Nine impenetrable particles of unequal masses

Point particles of masses 1, 3, 6, 2, 4, 1, 3, 1 and 6 keep that order in a hard box of length 1. H = −Σ(1/mᵢ)∂ᵢ², and ψ vanishes at every contact, so this is a billiard in a 9-simplex. Bound its ground energy E, in units of π².

Bounds are rounded outwards (lower ones down, upper ones up). Percentages come from the printed bounds.

Equal masses m are free fermions with E = 285/m, and adding mass lowers E, so 95/2 ≤ E ≤ 285.

Let s₀, …, s₉ be the gaps. Their product φ is positive, and its local energy Hφ/φ, whose minimum is a lower bound (Barta), is 2/(s₀s₁) + 2/(3s₁s₂) + 1/(3s₂s₃) + 1/(s₃s₄) + 1/(2s₄s₅) + 2/(s₅s₆) + 2/(3s₆s₇) + 2/(s₇s₈) + 1/(3s₈s₉). Apply AM–GM with the weights (8, 4, 2, 6, 2, 7, 3, 7, 3)/42. The resulting monomial is least at s = (8, 12, 6, 8, 8, 9, 10, 10, 10, 3)/84, so π²E ≥ 8×42³/(3³·6⁶·7¹⁴·8³⁴·9¹²·10³⁰·12²⁴·18³)^(1/42), or E ≥ 84.57.

Dropping the kinetic energy of every (k + 1)-th particle turns it into a wall that may stand anywhere. A block between walls costs e/length², and by Hölder the blocks together cost at least (Σ∛e)³. Unequal blocks are triangles and tetrahedra, certified by finite elements. Their e and all cube roots are rounded down.

k | frozen particles | blocks' masses and e | cost
1 | 1, 3, 5, 7, 9 | (3) 1/3; (2) 1/2; (1) 1; (1) 1 | (0.693 + 0.793 + 1 + 1)³ ≥ 42.36
1 | 2, 4, 6, 8 | (1) 1; (6) 1/6; (4) 1/4; (3) 1/3; (6) 1/6 | (1 + 0.550 + 0.629 + 0.693 + 0.550)³ ≥ 40.07
2 | 1, 4, 7 | (3, 6) 1.214; (4, 1) 2.812; (1, 6) 2.475 | (1.066 + 1.411 + 1.352)³ ≥ 56.13
2 | 2, 5, 8 | (1) 1; (6, 2) 1.555; (1, 3) 3.111; (6) 1/6 | (1 + 1.158 + 1.459 + 0.550)³ ≥ 72.35
2 | 3, 6, 9 | (1, 3) 3.111; (2, 4) 1.821; (3, 1) 3.111 | (1.459 + 1.221 + 1.459)³ ≥ 70.90
3 | 1, 5, 9 | (3, 6, 2) 4.622; (1, 3, 1) 10.83 | (1.665 + 2.212)³ ≥ 58.27
3 | 2, 6 | (1) 1; (6, 2, 4) 3.962; (3, 1, 6) 5.925 | (1 + 1.582 + 1.809)³ ≥ 84.66
3 | 3, 7 | (1, 3) 3.111; (2, 4, 1) 7.895; (1, 6) 2.475 | (1.459 + 1.991 + 1.352)³ ≥ 110.7
3 | 4, 8 | (1, 3, 6) 6.090; (4, 1, 3) 6.515; (6) 1/6 | (1.826 + 1.867 + 0.550)³ ≥ 76.38

Each particle moves in k of its k + 1 rows, so E ≥ 42.36 + 40.07 ≥ 82.43, E ≥ (56.13 + 72.35 + 70.90)/2 ≥ 99.69 and E ≥ (58.27 + 84.66 + 110.7 + 76.38)/3 ≥ 110.0. From above, try Πsᵃ, with a power a for each gap.

gap | adjacent Σ1/m | a | Σ(1/m)/(2a − 1) | mean s
s₀ | 1 | 3/2 | 1/2 | 4/41 = 0.098
s₁ | 1 + 1/3 = 4/3 | 7/4 | 8/15 | 4.5/41 = 0.110
s₂ | 1/3 + 1/6 = 1/2 | 5/4 | 1/3 | 3.5/41 = 0.085
s₃ | 1/6 + 1/2 = 2/3 | 3/2 | 1/3 | 4/41 = 0.098
s₄ | 1/2 + 1/4 = 3/4 | 3/2 | 3/8 | 4/41 = 0.098
s₅ | 1/4 + 1 = 5/4 | 7/4 | 1/2 | 4.5/41 = 0.110
s₆ | 1 + 1/3 = 4/3 | 7/4 | 8/15 | 4.5/41 = 0.110
s₇ | 1/3 + 1 = 4/3 | 7/4 | 8/15 | 4.5/41 = 0.110
s₈ | 1 + 1/6 = 7/6 | 7/4 | 7/15 | 4.5/41 = 0.110
s₉ | 1/6 | 1 | 1/6 | 3/41 = 0.073

With Σ(2a + 1) = 41 and the fourth column's sum, Dirichlet's integral gives π²E ≤ 40×39×(171/40)/4. A polynomial factor improves on it:

degree | terms | E ≤ | excess over 110.7 | time
0 | 1 | 169.0 | 53% | 6 ms
1 | 10 | 166.0 | 50% | 7 ms
2 | 55 | 152.8 | 38% | 10 ms
3 | 220 | 149.1 | 35% | 90 ms

So 110.7 ≤ E ≤ 149.1, where the lower bound is the cost of freezing particles 3 and 7, since each row is a bound by itself. The last trial state has the mean gaps (0.102, 0.114, 0.083, 0.092, 0.095, 0.113, 0.115, 0.115, 0.110, 0.061).